8 + 12 unequal charges on the sphere S² with the Coulomb repulsion 1/r

20 classical particles lie on the unit sphere in ℝ³: 8 of kind A with charge q = 1 and 12 of kind B with charge q = 3. A pair at chord distance r has the energy qq′ times 1/r. Enclose the lowest total energy E₀.

Bounds are rounded outwards (lower ones down, upper ones up). Unless stated otherwise, gaps come from the printed bounds, and shares of the gap are rounded so that they add up.

With t = x·y = 1 − r²/2, two unit charges have f(t) = 1/(2 − 2t)^(1/2). The zonal polynomials of S² are P₁ = t, P₂ = (3t² − 1)/2, P₃ = (5t³ − 3t)/2, P₄ = (35t⁴ − 30t² + 3)/8, … By the addition theorem, Σ_ij z_i z_j P_k(t_ij) ≥ 0 for any weights z.

First take z = q. Then any h = Σ c_k P_k ≤ f with c₁, c₂, … ≥ 0 gives E₀ ≥ [1936c₀ − 116h(1)]/2, as Σq = 44 and Σq² = 116. That is the Delsarte–Yudin problem for M = 484/29 ≈ 16.69 equal particles. If their low multipoles vanished, a particle's partners would have Σ t^j = M⟨t^j⟩ − 1, with the uniform average ⟨t^j⟩, that is −1, 4.5632, −1, 2.3379, −1, 1.3842, … The best h of degree m touches f at the nodes t of their Gauss or Radau rule, with weights w, and proves 58 Σ w f. The table uses the unrounded t and w.
m | t (w) | f(t) | lower bound
1 | −0.064 (15.69) | 0.6856 | 623.8
2 | −1 (3.87), 0.243 (11.82) | 0.5000, 0.8125 | 669.2
3 | −0.615 (7.62), 0.457 (8.07) | 0.5565, 0.9595 | 694.9
4 | −1 (1.64), −0.368 (7.67), 0.543 (6.38) | 0.5000, 0.6046, 1.047 | 703.62
5 | −0.817 (3.79), −0.162 (6.53), 0.589 (5.36) | 0.5246, 0.6559, 1.103 | 707.00
6 | −1 (0.43), −0.761 (3.75), −0.134 (6.24), 0.593 (5.27) | 0.5000, 0.5328, 0.6640, 1.108 | 707.21

A single h touches f at the same t for all pairs, whatever their charges. Instead give pairs of the kinds a and b their own h_ab = c_ab + Σ G_k[a, b] P_k ≤ f. If the matrices G_k are positive semidefinite, each multipole term T_k = ½ Σ_ij q_i q_j G_k[a_i, a_j] P_k(t_ij) is nonnegative, and E is a constant plus Σ_pairs qq′(f − h_ab) + Σ T_k. A certificate of degree 4, checked in interval arithmetic, is
h_AA = 0.85225 + 0.6308 P₁ + 0.416 P₂ + 0.2601 P₃ + 0.1226 P₄
h_AB = 0.84885 + 0.5871 P₁ + 0.3578 P₂ + 0.1904 P₃ + 0.0708 P₄
h_BB = 0.83878 + 0.5465 P₁ + 0.3078 P₂ + 0.1411 P₃ + 0.041 P₄
The G_k pass an exact positivity test, with determinants 4.6×10⁻⁵, 2.4×10⁻⁵, 0.00045, 1.4×10⁻⁵. The constant is qq′c_ab for each pair, less ½q² Σ_k G_k[a, a] for each particle:
E₀ ≥ 28 × 0.85225 + 288 × 0.84885 + 594 × 0.83878 − 4 × 1.4295 − 54 × 1.0364 = 704.88352.

Semidefinite programs give the best certificates. The middle columns are the dual optimum's nearest shell with at least 0.05 partners, as t (partners), and are uncertified.
degree | A around A | A around B | B around B | lower bound | seconds
1 | 0.014 (7) | −0.033 (8) | −0.082 (11) | 624.0 | 0.05
2 | 0.352 (6.09) | 0.286 (5.81) | 0.215 (8.39) | 669.6 | 0.07
4 | 0.702 (4.68) | 0.606 (2.59) | 0.496 (4.89) | 704.89 | 0.1
5 | 0.78 (3.1) | 0.666 (2.18) | 0.529 (4.28) | 709.02 | 0.1
7 | 0.826 (1.29) | 0.693 (2.39) | 0.523 (4.09) | 710.066 | 0.2
12 | 0.819 (0.09) | 0.701 (2.8) | 0.541 (3.35) | 710.458 | 0.4
20 | 0.819 (0.09) | 0.701 (2.79) | 0.541 (3.35) | 710.460 | 0.8

The best of 800 numerical descents (point group C1) has its nearest pairs in these ranges (up to four in a row).
pairs | t (partners) | energy of all such pairs
A around A | 0.86 to 0.84 (0.75), 0.43 to 0.29 (1.25), 0.19 (0.25), 0.1 to 0.05 (0.75) | 22.2190
A around B | 0.74 to 0.55 (2.42), 0.4 to 0.2 (0.75), 0.11 to −0.38 (2.83), −0.57 to −0.97 (2) | 241.0078
B around B | 0.58 to 0.46 (3.67), 0.09 to −0.48 (5), −0.76 to −0.92 (2.33) | 447.5773
So 710.460 ≤ E₀ ≤ 710.805. Relative to the correlation energy (the 199.2 saved over random positions), the gap is 1.8% with a single h of degree 6, and with matrices 44% at degree 1, 21% at 2, 3.0% at 4, 0.90% at 5, 0.37% at 7, 0.17% at 12 and 0.17% at 20.

From unrounded values, the last gap comes from f − h on AB pairs (30%), T₇ (12%), f − h on BB pairs (9%), T₆ (8%) and other terms, each no larger (41% in all). In the degree-20 certificate, the top eigenvectors of G₁, G₂, …, times the charges, weight a B 2.68, 2.38, 2.01, 1.57, 1.08, 0.52, −0.11, −0.82 times as much as an A, against the charge ratio 3.